Shifting the density of three strictly correlated dipoles on 6 sites of a triangular lattice

A finite lattice model has three dipoles, at most one per site. Along two unit vectors at 60°, the sites are A (1,0), B (2,0), C (1,1), D (2,1), E (0,2), F (1,2):

  A B
   C D
  E F

The dipolar pair energy 200/r³ is rounded to w = 200, 38, 25 at squared distances r² = 1, 3, 4. For 0 ≤ x ≤ 0.7 the mean occupations are ρ = A 0.4, B 0.5, C 1 − x, D 0.3 + x, E 0.4, F 0.4. A plan is a mixture of configurations (lists of occupied sites) with these means, and V(x) is the least mean repulsion of any plan.

The pair energies are
    B   C   D   E   F
A 200 200  38  38  25
B     200 200  25  38
C         200 200 200
D              38 200
E                 200

Lower bounds. For a potential u on the sites, let c be the least of repulsion minus summed u over the 20 configurations. Averaging over a plan gives V(x) ≥ c + Σ u_i ρ_i(x), a line of slope u_D − u_C. Each u below is optimal at the stated x, and a configuration that attains c is in brackets.
1. At x = 0, u = (0, 13, 324, 26, 0, 13) has c = 438 − 350 = 88 (ACD) and Σuρ = 343.5 − 298x, so V ≥ 431.5 − 298x.
2. At x = 0.7, u = (0, 162, 337, 324, 0, 162) has c = 438 − 661 = −223 (ACD) and Σuρ = 580 − 13x, so V ≥ 357 − 13x.
3. Lines 1 and 2 cross at x ≈ 0.26, where u = (0, 149, 324, 162, 0, 13) has c = 438 − 486 = −48 (ACD) and Σuρ = 452.3 − 162x, so V ≥ 404.3 − 162x.
4. Lines 2 and 3 cross at x ≈ 0.32, where u = (0, 149, 324, 298, 0, 149) has c = 438 − 622 = −184 (ACD) and Σuρ = 547.5 − 26x, so V ≥ 363.5 − 26x.

Upper bounds. At both ends, and wherever the highest line changes, a plan attains it:
x = 0: 0.3 BCE + 0.2 ACD + 0.2 ACF + 0.2 BCF + 0.1 CDE costs 0.3·425 + 0.2·438 + 0.2·425 + 0.2·438 + 0.1·438 = 431.5.
Lines 1 and 3, x = 27.2/136 = 0.2: 0.4 BCF + 0.2 ACD + 0.2 ADE + 0.1 BCE + 0.1 CDE costs 0.4·438 + 0.2·438 + 0.2·114 + 0.1·425 + 0.1·438 = 371.9.
Lines 3 and 4, x = 40.8/136 = 0.3: 0.4 BCF + 0.2 ACD + 0.2 ADE + 0.1 BDE + 0.1 CDE costs 0.4·438 + 0.2·438 + 0.2·114 + 0.1·263 + 0.1·438 = 355.7.
Lines 4 and 2, x = 6.5/13 = 0.5: 0.3 BDE + 0.2 ACD + 0.2 ADF + 0.2 BCF + 0.1 CDE costs 0.3·263 + 0.2·438 + 0.2·263 + 0.2·438 + 0.1·438 = 350.5.
x = 0.7: 0.4 BDE + 0.3 ADF + 0.1 ACD + 0.1 BCD + 0.1 CDF costs 0.4·263 + 0.3·263 + 0.1·438 + 0.1·600 + 0.1·600 = 347.9.
Mixing neighbouring plans attains it in between, so V is exact throughout. Its greatest sag below its end-to-end chord is 39.97, and relative to that the largest gap was 21% with 2 lines and 5.9% with 3.

At a kink two potentials are optimal, so their difference stops a combination of counts n from fluctuating:
x | slope | in every optimal plan
0.2 | −298 → −162 | n(BD) = 1
0.3 | −162 → −26 | n(DF) = 1
0.5 | −26 → −13 | n(D) − n(AE) = 0
For any bias b between −298 and −162, V(x) − bx is least at x = 0.2.